A moment bootstrap for the t–J model on a two-dimensional net with 8-rings and three sites per cell at n = 8/9

Spin-½ electrons move on an infinite two-dimensional lattice with sites A, B and C in each cell, and the operators c are projected so that no site is doubly occupied. Each cell's bonds, with the far end's cell offset in brackets, are of three types:
  α: A–B, C–A(0,1)
  β: B–C
  γ: A–A(1,1)
Coordination numbers are 4 for A, and 2 for B and C.

  H = Σ_bonds [−t T_ij + J(S_i·S_j − (1/4) n_i n_j)],

with T_ij = Σ_σ (c†_iσ c_jσ + h.c.), n_i = n_i↑ + n_i↓ and S_i the spin at i. Here t = 1 and J = 0.3. There are n = 8/9 electrons per site, or 8/3 per cell, and e is the ground-state energy per site. Which families of operators raise the lower bound on e most?

Bounds on e are rounded outwards (lower ones down, upper ones up). Gaps and percentages come from the rounded bounds.

For any operators O_a, the matrix ⟨O_a† O_b⟩ is positive semidefinite. The expectation values (moments) of a ground state averaged over the symmetries of H obey this. So the least energy of all symmetric moments that do, and that have the given density, is a lower bound, which a sum of squares certifies. Sites are named by position, so B10 is site B of cell (1,0). The equations of motion
  [c↑(A11), H] = −[c↑(A00) + c↑(C10) + c↑(B11) + c↑(A22)] − 0.075 [n(A00) + n(C10) + n(B11) + n(A22)] c↑(A11) + 0.15([S(A00) + S(C10) + S(B11) + S(A22)]·σ c(A11))↑ + 0.5 n(A11) [c↑(A00) + c↑(C10) + c↑(B11) + c↑(A22)] − (S(A11)·σ [c(A00) + c(C10) + c(B11) + c(A22)])↑,
  [c↑(B00), H] = −[c↑(A00) + c↑(C00)] − 0.075 [n(A00) + n(C00)] c↑(B00) + 0.15([S(A00) + S(C00)]·σ c(B00))↑ + 0.5 n(B00) [c↑(A00) + c↑(C00)] − (S(B00)·σ [c(A00) + c(C00)])↑
suggest which O to try, with σ the Pauli matrices.

Positive density matrices on single bonds, kept throughout, give e ≥ −0.6254. At that optimum the amplitudes g = ⟨c†_i↑ c_j↑⟩ around site A have Σg² = 2 × 0.058² + 2 × 0.095² ≈ 0.025, within Pauli's limit ⟨n↑⟩(1 − ⟨n↑⟩) = 0.405 × 0.595 ≈ 0.241. Operators are taken from windows: those of radius 0 to 2, counted in bonds, around the sites A00 B00 A11 B11 hold 4, 10 and 20 sites. Taking as O every c_i and c†_i in the largest window gains nothing at this precision. That optimum has Σg² = 2 × 0.058² + 2 × 0.095² ≈ 0.025. The site is empty, spin up or spin down with probabilities 0.190, 0.405 and 0.405, and Cauchy–Schwarz limits Σg² to 0.190 × 0.405 ≈ 0.077.

Upper bounds come from trial states. Uncorrelated sites, filled at random, have energy −32/405. A Fermi sea with one fixed spin direction on each site in a tripled cell (a net spin of 0.11 per site, densities that differ by up to 0.29 on equivalent sites) gives e ≤ −0.3323. Separate strips holding 11/12 of the bonds, in matrix-product states of bond dimension 120, give e ≤ −0.4443. A gap is the distance from a lower bound to −0.4443, relative to the energy −32/405 + 0.4443 ≈ 0.3653 gained over the uncorrelated sites.

Each round now tries every remaining family and keeps the best. One-site operators fill the window of radius 2, and the others that of radius 1, which has 9 bonds. Here a pair i, j is a bond; a triple i, j, k is any three connected sites; l is two bonds from i; ñ_i = n_i − 2/3. Adjoints and all spin components are included. The 4-site ρ is the density matrix of the sites A00 B00 C00 A11. A ground state also has ⟨[H, O]⟩ = 0, which is tried for number-conserving O of low degree whose equation needs no new moments. Trials above a size limit were skipped. Each entry is the rise of the rounded lower bound, in percent of the distance 0.1811 from −0.6254 to the upper bound, and 0 stands for anything under 0.05.
family | new moments at first | round 1 | round 2 | round 3 | round 4 | round 5 | round 6
{n_i, S_i, c†_i c_j} | 192 | 16.3 | 0.3 | 1.0 | 0.2 | 0.2 | kept
c_i c_j | 28 | 0 | 0.3 | 0.5 | 0 | 0 | 0
ñ_i c_j | 115 | 0 | 1.3 | not tried | not tried | not tried | not tried
S_i c_j | 154 | 54.3 | kept | kept | kept | kept | kept
S_i S_j | 38 | 35.8 | 0 | 0 | 0 | 0 | not tried
c†_i c_j c_k | 880 | 0 | 6.5 | kept | kept | kept | kept
c_i c_j c_k | 204 | 0 | 0 | 3.1 | kept | kept | kept
c†_i c_l | 101 | 0 | 0 | 0 | 0 | 0 | not tried
ñ_i c_l | 194 | 0 | 0.2 | not tried | not tried | not tried | not tried
4-site ρ | 92 | 40.8 | 3.6 | 2.4 | 0.5 | kept | kept
⟨[H, O]⟩ = 0 | 0 | no equations | no equations | 0.2 | 0.1 | 0.1 | 0.2
Once S_i c_j is in, the gain from c†_i c_j c_k grows from 0% to 6.5%. Once c†_i c_j c_k is in, the gain from c_i c_j c_k grows from 0% to 3.1%. Most of what 4-site ρ offered in round 1 is also supplied by S_i c_j. Most of what S_i S_j offered in round 1 is also supplied by S_i c_j.

In the ladder each row adds to those above it. The last columns are some uncertified means at one optimum. Sums and limits use their unrounded values.
added | moments | largest matrix | seconds for this solve alone | lower bound | gap | S_i·S_j on α | T_ij on β | S_i·S_j on β | T_ij on γ | S_i·S_j on γ | Σg² | its Cauchy–Schwarz limit
bonds only | 11 | 2 | <0.1 | −0.6254 | 50% | −0.554 | 0.143 | −0.643 | 0.380 | −0.465 | 0.025 | 0.077
c_i | 46 | 20 | <0.1 | −0.6254 | 50% | −0.554 | 0.143 | −0.643 | 0.380 | −0.465 | 0.025 | 0.077
S_i c_j | 200 | 38 | <0.1 | −0.5270 | 23% | −0.299 | 0.137 | −0.532 | 0.358 | −0.206 | 0.023 | 0.078
c†_i c_j c_k | 1359 | 122 | 6 | −0.5153 | 19% | −0.262 | 0.135 | −0.540 | 0.360 | −0.177 | 0.023 | 0.078
c_i c_j c_k | 1394 | 122 | 5 | −0.5096 | 18% | −0.257 | 0.132 | −0.531 | 0.363 | −0.145 | 0.023 | 0.079
4-site ρ | 1431 | 122 | 5 | −0.5087 | 18% | −0.254 | 0.132 | −0.525 | 0.364 | −0.144 | 0.023 | 0.079
{n_i, S_i, c†_i c_j} | 1546 | 122 | 6 | −0.5083 | 18% | −0.254 | 0.131 | −0.531 | 0.362 | −0.148 | 0.023 | 0.079
⟨[H, O]⟩ = 0 | 1546 | 122 | 6 | −0.5080 | 17% | −0.254 | 0.123 | −0.534 | 0.375 | −0.145 | 0.024 | 0.082
A spin with four neighbours has Σ_j S_i·S_j ≥ −1.5. In the row 'c_i', site A holds a spin with probability 0.810, which allows −1.215, yet the sum is −2.037. The later rows respect this to 0.01 at that site.

From the bound −0.5080 after round 6, leaving out S_i c_j costs 0.0177; c_i costs 0.0167; c†_i c_j c_k costs 0.0088; c_i c_j c_k costs 0.0021; 4-site ρ costs 0.0011; {n_i, S_i, c†_i c_j} costs 0.0005; ⟨[H, O]⟩ = 0 costs 0.0003.

The gap 0.0637 of the best bound splits among the terms of H by the difference of their uncertified means:
term | coefficient per site | mean in the bound | in the best trial state | part of the gap
T_ij on α bonds | −2/3 | 0.2247 | 0.2126 | 0.0081
S_i·S_j on α bonds | 0.2 | −0.2539 | −0.2260 | 0.0056
T_ij on β bonds | −1/3 | 0.1234 | 0.1090 | 0.0048
S_i·S_j on β bonds | 0.1 | −0.5344 | −0.5008 | 0.0034
T_ij on γ bonds | −1/3 | 0.3751 | 0.2659 | 0.0364
S_i·S_j on γ bonds | 0.1 | −0.1452 | −0.0847 | 0.0061
Three smaller terms, not listed, make up −0.0007.

Result: −0.5080 ≤ e ≤ −0.4443, a gap of 17%. The best mean-field energy found, −0.3323, is too high by 0.1120 to 0.1757.